Branching on symmetry in a 2-RDM bound: two empty orbitals and two lone pairs of thioacetaldehyde with its C2–S bond stretched to 3.20 Å

Thioacetaldehyde (C₂H₄S, SMILES CC=S, with its heavy atoms numbered from the left), with its C2–S bond stretched from 1.61 to 3.20 Å. Its heavy atoms lie in the xy plane. We keep 4 electrons in 4 localized RHF/6-31G* orbitals, and freeze the other 28. Filled in the mean field: 1 = sp(C2), 2 = p(S). Empty: 3 = pz(C2), 4 = p′(S).

H = Σ h_pq E_pq + ½ Σ (pq|rs)(E_pq E_rs − δ_qr E_ps), where E_pq = a_p†a_q + b_p†b_q, and a and b annihilate up and down electrons. Our bounds are for this finite model, defined by these rounded integrals, with h_pq = h_qp, (pq|rs) = (qp|rs) = (rs|pq) and all others zero. All energies are in millihartree.
h11 = −1442, h22 = −1216, h33 = −1161, h44 = −1244, h14 = −4
(11|11) = 603, (11|22) = 196, (11|33) = 517, (11|44) = 243, (22|22) = 468, (22|33) = 158, (22|44) = 409, (33|33) = 604, (33|44) = 194, (44|44) = 453
(12|12) = 1, (13|13) = 64, (14|14) = 36, (24|24) = 25, (34|34) = 3
(11|14) = 91, (22|14) = −46, (33|14) = 86, (44|14) = −45
(12|24) = −5, (13|34) = 14

We want a narrow window on the energy E of the lowest singlet. Does symmetry help more than further positivity conditions? The variational 2-RDM (two-electron reduced density matrix) lower bound, or bootstrap, is a semidefinite program. Its unknowns are the one- and two-body moments (expectation values), and it minimizes ⟨H⟩ under conditions that the true state meets. The moments that it finds, the minimizer, need not be those of any state. They can be taken real, and averaged over spin rotations and the changes of orbitals' signs that leave H unchanged. We start with the sum rules ⟨N⟩ = 4, ⟨E_pq N⟩ = 4⟨E_pq⟩ and ⟨S²⟩ = 0, and with ⟨O†O⟩ ≥ 0 for every O that removes two electrons (the P condition), adds two (Q) or moves one (G). Our plan from the start is to branch on a symmetry. In the first step we compare that with some other conditions, and then we set a target for the gap. At each later step we try further conditions, going on to larger ones, up to a limit, if none gains much. We shortlist them by their results, and from that list keep the cheapest that meets the target, or else the cheapest that gains at least two thirds as much as the best.

For orbital 1, say, n1 = E11, q1 = n1 − 1, S1 is its spin, and s1 projects on single occupation. A configuration lists the number of electrons in each orbital. The upper bound comes from a trial state, here the lowest singlet eigenvector, at −3493.543. Its main configurations, with their weights rounded down, are 1111 81.2%, 2110 17.8%, 0112 0.94%. Numbers are computed in floating point unless they are called proved. Proved bounds are rounded outwards. Unproved energies and gains can be off by 1 in their last digit, as we round them so that they add up. Working uses the printed numbers, an expectation value given without working uses the unrounded moments, and a 0 may be a small number rounded.

Step 1. P, Q and G give −3499.811, which leaves a gap of 6.268. We show a few of the moments, rounded, in units of 10⁻⁴. We mostly pick ones that differ a lot from the trial state's, or that a test below depends on.
moment | meaning | trial state | minimizer
q3 | excess electrons in pz(C2) | 0 | −3635
s2 | p(S) singly occupied | 10000 | 6218
s3 | pz(C2) singly occupied | 10000 | 6163
q1q2 | excess electrons in sp(C2) times excess electrons in p(S) | 0 | 4029
E21² | a pair from sp(C2) to p(S) | 0 | 965
E31² | a pair from sp(C2) to pz(C2) | 0 | −1375
E41² | a pair from sp(C2) to p′(S) | −820 | −2977
Against the trial state, the minimizer changes the terms of H that move no electrons by −25.04. Among the others, it saves most on moving a pair from sp(C2) to pz(C2) (−8.80), then a pair from sp(C2) to p′(S) (−7.77), then a pair from p(S) to p′(S) (−7.71).

To find the numbered tests, we scan thousands of simple inequalities at the minimizer, and pick a few that it breaks, favouring short ones with a large estimated gain.

(1) An orbital that is empty or doubly occupied acts as a spin ½ (Anderson's pseudospin), which adding a pair flips. W = ¼[(n1 − 1)(n2 − 1) + (E12² + E21²)] is a product of the pseudospins of sp(C2) and p(S). It is ¼ or −¾ if neither is singly occupied, and otherwise 0. So W ≤ ¼(1 − s2).
⟨¼(1 − s2) − W⟩ = ⟨¼ − ¼ s2 − ¼ q1q2 − ½ E21²⟩ = 2500 − ¼(6218) − ¼(4029) − ½(965) ≈ −544, which is impossible. The trial state gives 0.

Erdahl's T1 condition is ⟨O†O + OO†⟩ ≥ 0 for any sum O of products of three annihilators. The three-body terms cancel. T2 is like T1, but for products of a creator followed by two annihilators. T2′ extends T2 by letting each of its two squares add its own single annihilators, on any of the same orbitals, to O. Three sets in braces give the orbitals for each of O's three factors.
A condition's cost is its number of Lagrange multipliers: one for an equation or inequality, and r(r + 1)/2 for each spin block with r rows, which makes 424 for P, Q and G. Its least eigenvalue is that of its matrix at the current minimizer, in the moments' units, with a row for each distinct product of operators. Its gain is the rise in the bound when we add it and solve again.
To search for good orbitals for a type of condition, we estimate the gains of many choices, solve with up to three of the most promising, and list the best. Other candidates may just take the orbitals of a numbered test. In all we solve with 5 conditions, and list 4.
condition | cost | least eigenvalue | gain
(1) alone | 1 | – | 1.277
(1) for every choice of orbitals | 12 | – | 1.277
T1 on {1}{1,3}{3,4} | 16 | −316 | 2.082
all of T2′ | 2928 | −1683 | 5.905

Now consider symmetry. Every term of H changes the number of electrons in {2}, {3} or {1,4} by an even amount, so an eigenstate can be taken to have a definite parity there, which is that of the number of singly occupied orbitals.
{2} is odd in the trial state, which requires −1 + s2 = 0. The minimizer has ⟨−1 + s2⟩ = −10000 + 6218 = −3782, which shows that it mixes in the other parity.
{3} is odd in the trial state, which requires −1 + s3 = 0. The minimizer has ⟨−1 + s3⟩ = −10000 + 6163 = −3837, which shows that it mixes in the other parity.
{1,4} is even in the trial state, which requires s1 − s4 = 0. The minimizer has ⟨s1 − s4⟩ = 4370 − 4413 = −43, which shows that it mixes in the other parity.

We can ask that a few orbitals have a positive reduced density matrix, with only the electron numbers and spins that the other orbitals can complete. Its higher moments are new unknowns, shared with any other condition on those orbitals.
We can add the density matrix of such a set with both parities, or branch: solve once with only its even states and once with only its odd ones, and take the lower of the two bounds.
orbitals | both parities | even | odd | gain
{2} | −3499.811 | −3489.732 | −3495.798 | 4.013
{3} | −3499.811 | −3489.001 | −3495.790 | 4.021
{1,4} | −3499.657 | −3498.858 | −3479.477 | 0.953
As planned, we branch. Going by the table, we pick {3}, which gains less than the best of the conditions above. Adding all of T1 instead would gain 5.210 at a cost of 220. The even branch is already above the trial state, so only the odd one needs more work, and its gap is 2.247. We set a target of 0.2. From now on, a density matrix keeps only the states that can occur in that branch.

Step 2.
moment | meaning | trial state | minimizer
s1 | sp(C2) singly occupied | 8121 | 7783
S1·S2 | spin correlation of sp(C2) and p(S) | −3985 | −2203
S1·S4 | spin correlation of sp(C2) and p′(S) | −4135 | −5661
S3·S4 | spin correlation of pz(C2) and p′(S) | −3985 | −2203
E41 | an electron from sp(C2) to p′(S) | −3615 | −4034

(2) W = 3 S1·S4 − 5 S1·S3 vanishes unless sp(C2) has an unpaired electron. If only orbital 4 has one too, W ≥ −9/4, and if only 3 has, W ≥ −5/4. If both have, W is −½ in the quartet and −3 or 4 in the doublets. So W ≥ −3 s1.
⟨3 s1 + 3 S1·S4 − 5 S1·S3⟩ = 3(7783) + 3(−5661) − 5(2026) = −3764, which is impossible. The trial state gives 1811.

(3) The spin of pz(C2) can couple to sp(C2) only while that holds one electron, and S1·S3 is −¾ in a singlet and ¼ in a triplet. So S1·S3 ≤ ¼ s1.
⟨¼ s1 − S1·S3⟩ = ¼(7783) − 2026 ≈ −80, which is impossible. The trial state gives 0.9.

Braces limit O to some orbitals. Doublet or quartet limits O to that spin. A density matrix has a row for each allowed state. Higher moments are chosen to make the least eigenvalue as large as possible, even where kept conditions share them.
We solve with 11 conditions, and list 8.
condition | cost | least eigenvalue | gain
(3) alone | 1 | – | 0.759
T1 on {1,2} | 3 | 0 | 0.000
doublet T2 on {3}†{1}{4} | 3 | −553 | 1.997
T2 on {3}†{1}{4} | 4 | −553 | 1.997
T1 on {1}{3}{4} | 4 | −553 | 1.997
(3) for every choice of orbitals | 12 | – | 0.759
density matrix of {1,3,4} | 16 | −281 | 2.247
all of T2′ | 2928 | −1231 | 2.247
We keep the density matrix of {1,3,4}, and the gap falls to 0.000.

That meets the target. Without branching, the same addition and the density matrix of {3} with both parities would leave 0.000. For comparison, the odd branch would leave 0.000 with all of T1 at a cost of 220, or 0.000 with all of T2′ at a cost of 2928.

For the conditions that we kept, the Lagrange multipliers write H as a constant plus terms with nonnegative expectation values (a sum-of-squares certificate, too long to print). Rounding them and the trial state, checking in exact arithmetic and rounding the result outwards proves that the even branch is at least −3489.002, and that −3493.544 ≤ E ≤ −3493.543.